The binding threshold of a well with an algebraic tail in three dimensions

(a) A particle in three dimensions has H = −∇² + V with V = gP and P = −1/(1 + r²)³ + 1/(1 + r²)⁴ (ħ²/2m = 1). Enclose the coupling g* > 0 above which it has a negative level with angular momentum ℓ = 1.
(b) As in (a), with P = −1/(1 + r²)³ + (3/2)/(1 + r²)⁴.
(c) As in (a), with P = −1/(1 + r²)³ + 2/(1 + r²)⁴.

Bounds are rounded outwards (lower ones down, upper ones up). Gaps and percentages come from the rounded numbers as printed.

(a) Writing ψ = rYf(r), with Y a spherical harmonic, makes f a radial function in 5 dimensions, with ∇²f = f″ + 4f′/r and weight r⁴. Put y = 1/(1 + r²) ∈ (0, 1], so that y′ = −2ry², r² = 1/y − 1 and P = y⁴ − y³. For real W(r), integrating ‖f′ + Wf‖² by parts gives H = A†A + U, with A = d/dr + W and U = V + div W − W², where div W = W′ + 4W/r. As A†A ≥ 0, H ≥ inf U, and a number lies under U if the difference can be written with no negative term. If U ≥ 0 at some g, nothing binds there or at any smaller g.

At g = 59, W = 3ry has
  div W = 9y + 6y² and W² = 9y − 9y²
  U = 15y² − 59y³ + 59y⁴ = 59y²(y − 1/2)² + y²/4 ≥ 0
so g* ≥ 59.

At g = 69, W = r(3y + 5y²/2 − 5y³) has
  div W = 9y + 17y²/2 + 15y³ − 30y⁴ and W² = 9y + 6y² − 155y³/4 − 5y⁴/4 + 50y⁵ − 25y⁶
  U = 5y²/2 − 61y³/4 + 161y⁴/4 − 50y⁵ + 25y⁶ = y²(y − 1/2)²[25(y − 1/2)² + 11/4] + y²/4 ≥ 0
so g* ≥ 69.

Take f = φ = y². Averaging over the normalized φ², ⟨yⁿ⁺¹⟩/⟨yⁿ⟩ = (2n + 3)/(2(n + 4)), so ⟨y⟩ = 3/8, ⟨y²⟩ = 3/16, ⟨y³⟩ = 7/64 and ⟨y⁴⟩ = 9/128. Then
  kinetic = ⟨16y − 16y²⟩ = 6 − 3 = 3
  potential/g = ⟨−y³ + y⁴⟩ = −7/64 + 9/128 = −5/128
so it binds once g > 3/(5/128) = 384/5, and g* ≤ 384/5 = 76.8.

So 69.0 ≤ g* ≤ 76.8, a gap of 11% of g* itself. Numerically (uncertified) g* ≈ 71.01. On the same scale the lower bounds 59.0 and 69.0 miss it by 17% and 2.8%, and the upper by 8.2%.

(b) Put y = 1/(1 + r²) ∈ (0, 1], so that y′ = −2ry², r² = 1/y − 1 and P = 3y⁴/2 − y³.

At g = 71, W = 2ry has
  div W = 6y + 4y² and W² = 4y − 4y²
  U = 2y + 8y² − 71y³ + 213y⁴/2 = y(y − 2/5)²(51/5 + 213y/2) + 4y(y − 11/100)² + 799y/2500 ≥ 0
so g* ≥ 71.

At g = 98, W = r(3y − 2y²) has
  div W = 9y + 4y² − 8y³ and W² = 9y − 21y² + 16y³ − 4y⁴
  U = 25y² − 122y³ + 151y⁴ = 151y²(y − 61/151)² + 54y²/151 ≥ 0
so g* ≥ 98.

At g = 138, W = r(3y + 5y²/2 − 13y³) has
  div W = 9y + 17y²/2 + 23y³ − 78y⁴ and W² = 9y + 6y² − 347y³/4 + 27y⁴/4 + 234y⁵ − 169y⁶
  U = 5y²/2 − 113y³/4 + 489y⁴/4 − 234y⁵ + 169y⁶ = y²(y − 1/3)²[169(y − 14/39)² + 5/9] + y²/54 + 13y³/108 + y⁴/4 ≥ 0
so g* ≥ 138.

Take f = (1 − y)φ with φ = y². Averaging over the normalized φ², ⟨yⁿ⁺¹⟩/⟨yⁿ⟩ = (2n + 3)/(2(n + 4)), so ⟨y⟩ = 3/8, ⟨y²⟩ = 3/16, ⟨y³⟩ = 7/64, ⟨y⁴⟩ = 9/128, ⟨y⁵⟩ = 99/2048 and ⟨y⁶⟩ = 143/4096. Then
  kinetic = ⟨16y − 64y² + 84y³ − 36y⁴⟩ = 6 − 12 + 147/16 − 81/32 = 21/32
  potential/g = ⟨−y³ + 7y⁴/2 − 4y⁵ + 3y⁶/2⟩ = −7/64 + 63/256 − 99/512 + 429/8192 = −35/8192
so it binds once g > (21/32)/(35/8192) = 768/5, and g* ≤ 768/5 = 153.6.

So 138.0 ≤ g* ≤ 153.6, a gap of 11% of g* itself. Numerically (uncertified) g* ≈ 141.98. On the same scale the lower bounds 71.0, 98.0 and 138.0 miss it by 50%, 31% and 2.8%, and the upper by 8.2%.

(c) Put y = 1/(1 + r²) ∈ (0, 1], so that y′ = −2ry², r² = 1/y − 1 and P = 2y⁴ − y³.

At g = 128, W = r(3y − 5y²) has
  div W = 9y + y² − 20y³ and W² = 9y − 39y² + 55y³ − 25y⁴
  U = 40y² − 203y³ + 281y⁴ = 281y²(y − 203/562)² + 3751y²/1124 ≥ 0
so g* ≥ 128.

At g = 249, W = r(3y + 5y²/2 − 26y³) has
  div W = 9y + 17y²/2 + 36y³ − 156y⁴ and W² = 9y + 6y² − 659y³/4 + 79y⁴/4 + 806y⁵ − 676y⁶
  U = 5y²/2 − 193y³/4 + 1289y⁴/4 − 806y⁵ + 676y⁶ = y²(y − 1/8)²[676(y − 49/104)² + 1771/776] + (9/97)y²(y − 109/96)² ≥ 0
so g* ≥ 249.

Take f = (1 − 4y/3)φ with φ = y^(3/2). Averaging over the normalized φ², ⟨yⁿ⁺¹⟩/⟨yⁿ⟩ = (2n + 1)/(2(n + 3)), so ⟨y⟩ = 1/6, ⟨y²⟩ = 1/16, ⟨y³⟩ = 1/32, ⟨y⁴⟩ = 7/384, ⟨y⁵⟩ = 3/256 and ⟨y⁶⟩ = 33/4096. Then
  kinetic = ⟨9y − 49y² + 760y³/9 − 400y⁴/9⟩ = 3/2 − 49/16 + 95/36 − 175/216 = 115/432
  potential/g = ⟨−y³ + 14y⁴/3 − 64y⁵/9 + 32y⁶/9⟩ = −1/32 + 49/576 − 1/12 + 11/384 = −1/1152
so it binds once g > (115/432)/(1/1152) = 920/3, and g* ≤ 920/3 < 307.

So 249 ≤ g* ≤ 307, a gap of 23% of g* itself. Numerically (uncertified) g* ≈ 255.6. On the same scale the lower bounds 128 and 249 miss it by 50% and 2.6%, and the upper by 20%.